Temple and Schur bounds for Cr₅ as a fan of 3 triangles

All 5 sites are Cr³⁺ (s = 3/2). H = Σ J Sᵢ·Sⱼ over 7 bonds (model values, cm⁻¹):
J = 18 on 3–5
J = 16 on 1–5, 2–5, 4–5
J = 4 on 1–2, 2–3, 3–4
Bound E(S), the lowest energy of total spin S, and find the ground state's spin.

Bounds are rounded outwards (lower ones down, upper ones up), and the squared elements w and the terms of Schur's sum are rounded up. Errors and differences come from the printed numbers.

With S(…) summing spins, H is H₀ = 4 S₃·S₄ + 4 S(1,3,4)·S₂ + 16 S(1,2,3,4)·S₅ plus V = −4 S₂·S₄ + 2 S₃·S₅. If S(3,4), S(1,3,4) and S(1,2,3,4) have spins a, b and c, H₀ has Kambe's levels ε = 2 a(a+1) − 2 b(b+1) − 6 c(c+1) + 8 S(S+1) − 52.5. Piece by piece,
  −4 S₂·S₄ ≥ −4×(3/2)×(3/2) = −9
  2 S₃·S₅ ≥ −2×(3/2)×(3/2 + 1) = −7.5
So V ≥ −9 − 7.5 = −16.5.

By Weyl, a sector's nth level is at least its nth ε − 16.5; ρ is this bound for n = 2. Its first Kambe state has ⟨H⟩ = η ≥ E, where each bond of V adds J × projection factors × the dot product of the groups it joins. V's squared elements w to other states follow from 6j symbols, and only nonzero ones are listed. Temple gives E ≥ η − Σw/(ρ − η) if η < ρ. The Schur complement gives E ≥ L if L < ρ and Σ w/(ε − 16.5 − L) ≤ η − L.

S = 9/2, 20 multiplets: (a, b, c) = (3, 9/2, 6) at ε = −132, (3, 9/2, 5) at −60, (2, 7/2, 5) at −54, (3, 7/2, 5) at −42, …
  η = −132 − 4×(1/3)×(27/4) + 2×(1/4)×(−21/2) = −146.25, and ρ = −76.5.
  To (3, 9/2, 5) at −60: w = 2²×117/704 < 0.6648
  To (2, 7/2, 5) at −54: w = 2²×351/352 < 3.989
  To (3, 7/2, 5) at −42: w = 2²×117/352 < 1.33
  Temple: E ≥ −146.25 − 5.9838/69.75 ≥ −146.3358.
  Schur: L = −146.3273 works, as 0.6648/69.8273 + 3.989/75.8273 + 1.33/87.8273 ≤ 0.00953 + 0.05261 + 0.01515 = 0.07729 ≤ 0.0773.

S = 7/2, 30 multiplets: (a, b, c) = (3, 9/2, 5) at ε = −132, (2, 7/2, 5) at −126, (3, 7/2, 5) at −114, (3, 9/2, 4) at −72, …
  η = −132 − 4×(1/3)×(3/4) + 2×(17/60)×(−9) = −138.1, and ρ = −142.5.
  To (2, 7/2, 5) at −126: w = (−10×4 + 3×2)²×3/200 = 17.34
  To (3, 7/2, 5) at −114: w = (−10×4 − 3×2)²×1/200 = 10.58
  To (3, 9/2, 4) at −72: w = 2²×56/225 < 0.9956
  To (2, 7/2, 4) at −66: w = 2²×539/600 < 3.594
  To (3, 7/2, 4) at −54: w = 2²×539/1800 < 1.198
  Temple fails, as η ≥ ρ.
  Schur: L = −145.2392 works, as 17.34/2.7392 + 10.58/14.7392 + 0.9956/56.7392 + 3.594/62.7392 + 1.198/74.7392 ≤ 6.33032 + 0.71782 + 0.01755 + 0.05729 + 0.01603 = 7.13901 ≤ 7.1392.

S = 5/2, 36 multiplets: (a, b, c) = (3, 9/2, 4) at ε = −128, (2, 7/2, 4) at −122, (1, 5/2, 4) at −116, (3, 7/2, 4) at −110, …
  η = −128 − 4×(1/3)×(−17/4) + 2×(41/120)×(−15/2) = −3059/24, between −127.4583334 and −127.4583333, and ρ = −138.5.
  To (2, 7/2, 4) at −122: w = (−8×4 + 3×2)²×77/3072 < 16.9441
  To (3, 7/2, 4) at −110: w = (−8×4 − 3×2)²×77/9216 < 12.0647
  To (3, 9/2, 3) at −80: w = 2²×55/256 = 0.859375
  To (2, 7/2, 3) at −74: w = 2²×825/1024 < 3.22266
  To (3, 7/2, 3) at −62: w = 2²×275/1024 < 1.07422
  Temple fails, as η ≥ ρ.
  Schur: L = −139.9715 works, as 16.9441/1.4715 + 12.0647/13.4715 + 0.859375/43.4715 + 3.22266/49.4715 + 1.07422/61.4715 ≤ 11.5148488 + 0.8955722 + 0.0197687 + 0.0651418 + 0.0174751 = 12.5128066 ≤ 12.5131666.

Diagonalization certifies −146.321647 ≤ E(9/2) ≤ −146.321646. Errors from that upper end, relative to η − E ≈ −146.25 + 146.321646 = 0.071646, with Schur and Ritz keeping the lowest Kambe states exactly:
  Weyl: ≥ −148.5 (3040%)
  Temple: ≥ −146.3358 (20%)
  1 state: ≥ −146.3273 (7.9%), ≤ −146.25 (100%)
  2 states: ≥ −146.3275 (8.2%), ≤ −146.2580 (89%)
  3 states: ≥ −146.32261 (1.3%), ≤ −146.3075 (20%)
  5 states: ≥ −146.321652 (<0.01%), ≤ −146.321562 (0.12%)
Schur's bound holds at every size, but need not rise with it.
Second-order perturbation theory, −146.25 − 0.6648/72 − 3.989/78 − 1.33/90 ≈ −146.3252, is too low by 5.0% of η − E.

For other spins Weyl gives E(3/2) ≥ −136.5 from (3, 9/2, 3), E(1/2) ≥ −118.5 from (2, 7/2, 2), E(11/2) ≥ −60.5 from (3, 9/2, 6), and no less for the rest. So S = 9/2 is lowest, by between −145.2392 + 146.321646 = 1.082446 and −138.1 + 146.321647 = 8.221647 cm⁻¹.